Glauber dynamics of the Ising ferromagnet on the stack of honeycomb layers

Every site of the stack of honeycomb layers (each site has 3 in-plane bonds and 2 interlayer bonds) has a spin + or −. A configuration's weight has a factor 5/4 per in-plane bond with equal spins and 2 per interlayer bond with equal spins. At rate 1 each site is redrawn given the rest. Bound the generator's least nonzero decay rate Δ, for all large periodic systems whose sides are multiples of 6 cells.

All bounds and ranges are rounded outwards (lower limits down, upper ones up). The percentage width comes from the printed bounds.

Dobrushin's bound. A one-site difference between two coupled copies heals at rate 1. It spreads to a neighbour no faster than its influence, the total variation by which it changes that neighbour's law. So Δ ≥ 1 − Σ influence. Throughout, outside neighbours are treated as independent, even if shared or adjacent, which only adds cases. A site's law, as one neighbour (the partner) changes, with one row for each value of its odds:
other neighbours | odds +:− without the partner | P(+) if the partner is +, − | influence (decimals rounded up)
in-plane bond (largest only):
in-plane ++, interlayer ++ | 25:4 | 125/141, 5/6 | 5/94
in-plane ++, interlayer +− | 25:16 | 125/189, 5/9 | 20/189
in-plane ++, interlayer −− | 25:64 | 125/381, 5/21 | 80/889
in-plane +−, interlayer ++ | 4:1 | 5/6, 16/21 | 1/14
in-plane +−, interlayer +− | 1:1 | 5/9, 4/9 | 1/9
in-plane +−, interlayer −− | 1:4 | 5/21, 1/6 | 1/14
in-plane −−, interlayer ++ | 64:25 | 16/21, 256/381 | 80/889
in-plane −−, interlayer +− | 16:25 | 4/9, 64/189 | 20/189
interlayer bond:
in-plane +++, interlayer + | 125:32 | 125/141, 125/189 | 2000/8883
in-plane +++, interlayer − | 125:128 | 125/189, 125/381 | 0.3333
in-plane ++−, interlayer + | 5:2 | 5/6, 5/9 | 5/18
in-plane ++−, interlayer − | 5:8 | 5/9, 5/21 | 20/63
in-plane +−−, interlayer + | 8:5 | 16/21, 4/9 | 20/63
in-plane +−−, interlayer − | 2:5 | 4/9, 1/6 | 5/18
in-plane −−−, interlayer + | 128:125 | 256/381, 64/189 | 0.3333
in-plane −−−, interlayer − | 32:125 | 64/189, 16/141 | 2000/8883
With the largest influences rounded up, 1 − (3·1/9 + 2·0.3333) gives Δ ≥ 1/15000.

Pairs. Minus the generator is a sum H of projectors hₓ = 1 − (conditional average over site x), which commute unless adjacent, so H² ≥ H + Σ{h,h′} over bonds. Also {h,h′} ≥ −c(h + h′), with c the two sites' maximal correlation given the rest. The largest distinct values:
bond | their odds without each other | joint weights | c²
in-plane | 1:1, 1:1 | [[5,4], [4,5]] | 9²/(9·9·9·9) = 1/81
interlayer | 125:128, 125:128 | [[15625,8000], [8000,16384]] | 0.11108
So the largest c on each bond equals the largest influence, and this gains nothing on Dobrushin.

The coefficient of h may depend on the other sites, which h leaves alone. An exact check shows {h,h′} + ah + a′h′ ≥ 0 with these a, listed by the site's odds without its partner, for partner +, −:
interlayer bond: 125:32 → 0.363, 0.202; 125:128 → 0.364, 0.311; 128:125 → 0.311, 0.364; 5:2 → 0.346, 0.258; 5:8 → 0.311, 0.332; 8:5 → 0.332, 0.311; 32:125 → 0.202, 0.363; 2:5 → 0.258, 0.346
in-plane bond: 25:4 → 0.056, 0.053; 25:16 → 0.11, 0.104; 25:64 → 0.092, 0.09; 64:25 → 0.09, 0.092; 4:1 → 0.075, 0.071; 16:25 → 0.104, 0.11; 4:25 → 0.053, 0.056; 1:1 → 0.112, 0.112; 1:4 → 0.071, 0.075
Over its bonds, a site's a add up, for example, to 0.202 + 0.364 + 3·0.11 = 0.896 amid in-plane +++, interlayer +−; 2·0.346 + 0.053 + 2·0.075 = 0.895 amid in-plane ++−, interlayer ++; 0.258 + 0.311 + 0.104 + 2·0.112 = 0.897 amid in-plane ++−, interlayer +−; 2·0.332 + 0.09 + 2·0.071 = 0.896 amid in-plane ++−, interlayer −−; 2·0.332 + 0.09 + 2·0.071 = 0.896 amid in-plane +−−, interlayer ++; 0.311 + 0.258 + 0.104 + 2·0.112 = 0.897 amid in-plane +−−, interlayer +−; 2·0.346 + 0.053 + 2·0.075 = 0.895 amid in-plane +−−, interlayer −−; 2·0.311 + 3·0.092 = 0.898 amid in-plane −−−, interlayer ++. The largest possible sum is 0.898, so Δ ≥ 0.102.

Clusters. A semidefinite program shares the products in H² among the bonds and the connected sets of k sites, so that each set's Σb{h,h′} + Σah is ≥ 0 for every boundary. Then Δ ≥ 1 − Σa, summed over the sets that contain a site.
k | shapes | boundary cases | Δ ≥ (each a constant) | Δ ≥ (each a depends on the neighbours) | unknowns in the latter | seconds
2 | 2 | 81 | none | 0.106 | 34 | 0.05
3 | 3 | 927 | 0.0542 | 0.124 | 163 | 2
Without the positive products of non-neighbours, k = 3 gives 0.119.

Upper bound. Δ ≤ ⟨H²⟩/⟨H⟩ for any test function. Take Σεₓuₓ, with u = 1, −1 on +, − and ε of one sign. With dₓ = hₓuₓ, the ratio is 1 + 2Σ_bonds Re(ε*ε′)⟨dd′⟩/Σ_sites |ε|²⟨d²⟩. Each average lies between its extremes over all boundary conditions of a surrounding patch:
patch | ⟨d²⟩ | ⟨dd′⟩ in-plane | ⟨dd′⟩ interlayer | Δ ≤
10 sites (0.02 s) | 0.628 to 0.821 | −0.079 to −0.0448 | −0.249 to −0.168 | 0.428
14 sites (0.03 s) | 0.649 to 0.807 | −0.0761 to −0.0476 | −0.235 to −0.179 | 0.380
20 sites (0.6 s) | 0.685 to 0.788 | −0.0732 to −0.0507 | −0.229 to −0.187 | 0.333
Per cell, the last is 1 + (−6·0.0507 − 4·0.187)/(2·0.788). So 0.124 ≤ Δ ≤ 0.333, a width of 63% of the upper bound.